The dipole moment μ_z of H₂CSc⁺ from density matrices under an energy cap

H₂CSc⁺ is planar (yz), with C–Sc in that order along the twofold axis z. It has C–H = 1.11 Å, C–Sc = 1.86 Å and ∠HCSc = 124°. Ĥ is the Coulomb Hamiltonian of 8 electrons (20 more are frozen) in 8 orbitals: 7a₁² 3b₂² 8a₁² 3b₁² of Hartree–Fock (RHF) in def2-TZVP, and the lowest 4 of the 8 virtual combinations closest to the MINAO space. Its rounded integrals define a finite-basis problem, not the continuum one. Energies are in mEh, with totals counted from E(RHF) = −798.468 Eh. The Fock levels are 7a₁ −996 (58% on C), 3b₂ −693 (58% on C), 8a₁ −575 (63% on C), 3b₁ −461 (54% on C), 9a₁ −178 (98% on Sc), 1a₂ −65, 10a₁ −65 and 4b₂ −46 (94% on Sc). Percentages are uncertified weights of orbitals on sets of like atoms and, below, of vectors in excitations i → a of the RHF determinant (only the largest are listed).

ψ is the lowest of 480 ¹A₁ states (in C₂v), and A is the dipole moment μ_z, Σqz over all charges q, about the centre of nuclear charge (in D). Operators are projected on these states. Enclose ⟨A⟩ in ψ by semidefinite programs over the 337 elements of the one- and two-electron density matrices, given the electron number N, the spin S and an upper bound U on the energy. Bounds are rounded outwards. Widths are taken from the printed bounds; other table entries, intermediate steps and diagnostics use unrounded values.

The one-electron matrix of A has the rounded eigenvalues −3.47, −2.67, −2.66, −2.6, 2.47, 2.68, 7.68, 8.7, and the frozen electrons add −35.56. Filling the unrounded ones from either end with 4 pairs gives A₋ = −58.4 ≤ A ≤ A₊ = 7.6. Shell by shell, RHF gives −35.556 (frozen electrons) + 2×7.091 (7a₁) + 2×7.415 (3b₂) + 2×3.953 (8a₁) + 2×2.680 (3b₁) ≈ 6.72. Every state has ⟨O†O⟩ ≥ 0 for O ~ aa (D), a†a† (Q) and a†a (G), and ⟨O†O + OO†⟩ ≥ 0 for aaa (T1) and a†aa (T2). For O ~ a†a that keep its spin and spatial symmetry, the eigenstate ψ also obeys 7 Brillouin equations ⟨[Ĥ, O]⟩ = 0 (B) and, being the lowest, stability, ⟨[O†, [Ĥ, O]]⟩ ≥ 0 (St). So ⟨A⟩ lies between the extremes of A over all density matrices that pass these tests and have ⟨Ĥ⟩ ≤ U; no gap is needed. With U = −1.79, from full CI, verified dual solutions give these intervals, whose widths are in units of 0.0662, the distance from RHF's 6.7225 to the uncertified true 6.6563:
conditions | largest block | seconds | energy ≥ | ⟨A⟩ | width
D and occupations ≤ 2 | 15 | 0.20 | −1911 | [−26.8, 7.6] | 520
DQ | 15 | 0.30 | −2.9 | [6.27, 6.92] | 9.8
DQG | 22 | 0.71 | −1.842 | [6.58, 6.73] | 2.3
DQG + B | 22 | 0.66 | −1.842 | [6.632, 6.675] | 0.65
DQG + T1 + T2 | 148 | 22 | −1.805 | [6.619, 6.692] | 1.1
DQG + T1 + T2 + B | 148 | 19 | −1.805 | [6.644, 6.667] | 0.35

B removes 71% of the DQG width. It cannot raise the energy bound, since the relaxed set is closed under orbital rotations. T1 and T2 take the distance from that bound to U from 0.052 to 0.015, for which a square-root law predicts a width of 0.15×√(0.015/0.052) ≈ 0.081; it is 0.073. Keeping occupations between 0 and 2, DQG + B gives [6.31, 6.70] without D, [6.52, 6.70] without Q and [6.44, 6.72] without G.

On states of this N and S, with the squares O†O sorted by O's spin, the DQG certificates read, with rounded multipliers, A − 6.58 ⪰ 0.707(U − Ĥ) + squares, whose mean in ψ includes 57% from singlet G, 13% from triplet G and 11% from the cap; and 6.73 − A ⪰ 0.650(U − Ĥ) + squares, whose mean in ψ includes 55% from singlet G, 17% from triplet G and 11% from the cap. DQG's extreme one-electron density matrices (uncertified) differ most in:
element | of A | at the minimum | in ψ | at the maximum
8a₁–9a₁ | 0.73 | −0.019 | −0.005 | 0.007
3b₂–4b₂ | 1.63 | −0.017 | −0.005 | 0.007
8a₁–10a₁ | 0.49 | −0.007 | −0.001 | 0.005
7a₁–9a₁ | 0.1 | −0.002 | −0.001 | −0.0003
The minimum has |⟨[Ĥ, O]⟩| = 9.7 for the rotation of 3b₂ into 4b₂, and a violated doublet T2 condition, led by a†(8a₁) a(3b₂) a(4b₂). The maximum has |⟨[Ĥ, O]⟩| = 9.8 for the rotation of 3b₂ into 4b₂, and a violated doublet T2 condition, led by a†(4b₂) a(9a₁) a(8a₁).

Looser caps give these intervals, beside the extremes over genuine states under the same cap:
cap U | all ¹A₁ states (uncertified) | DQG | DQG + B | DQG + B + St
none | – | [−58.4, 7.6] | [−58.3, 6.8] | [−36.5, 6.8]
0 (RHF) | [6.20, 7.01] | [6.19, 7.02] | [6.40, 6.75] | [6.40, 6.74]
−1.7 (CISD) | [6.56, 6.75] | [6.53, 6.77] | [6.616, 6.687] | [6.616, 6.687]
−1.79 (full CI) | [6.624, 6.688] | [6.58, 6.73] | [6.632, 6.675] | [6.632, 6.675]

Under the RHF, CISD and full CI caps, DQG + B gives a narrower interval than perfect knowledge of which density matrices belong to states would. With no cap, B and St leave 66% of DQG's interval, and B alone 99%. The RHF value, 6.7225, is first excluded by DQG + B, and DQG + T1 + T2 + B proves that correlation in this space lowers ⟨A⟩ by 0.055 to 0.079 D. ⟨A⟩ is positive, as DQ is the first to prove.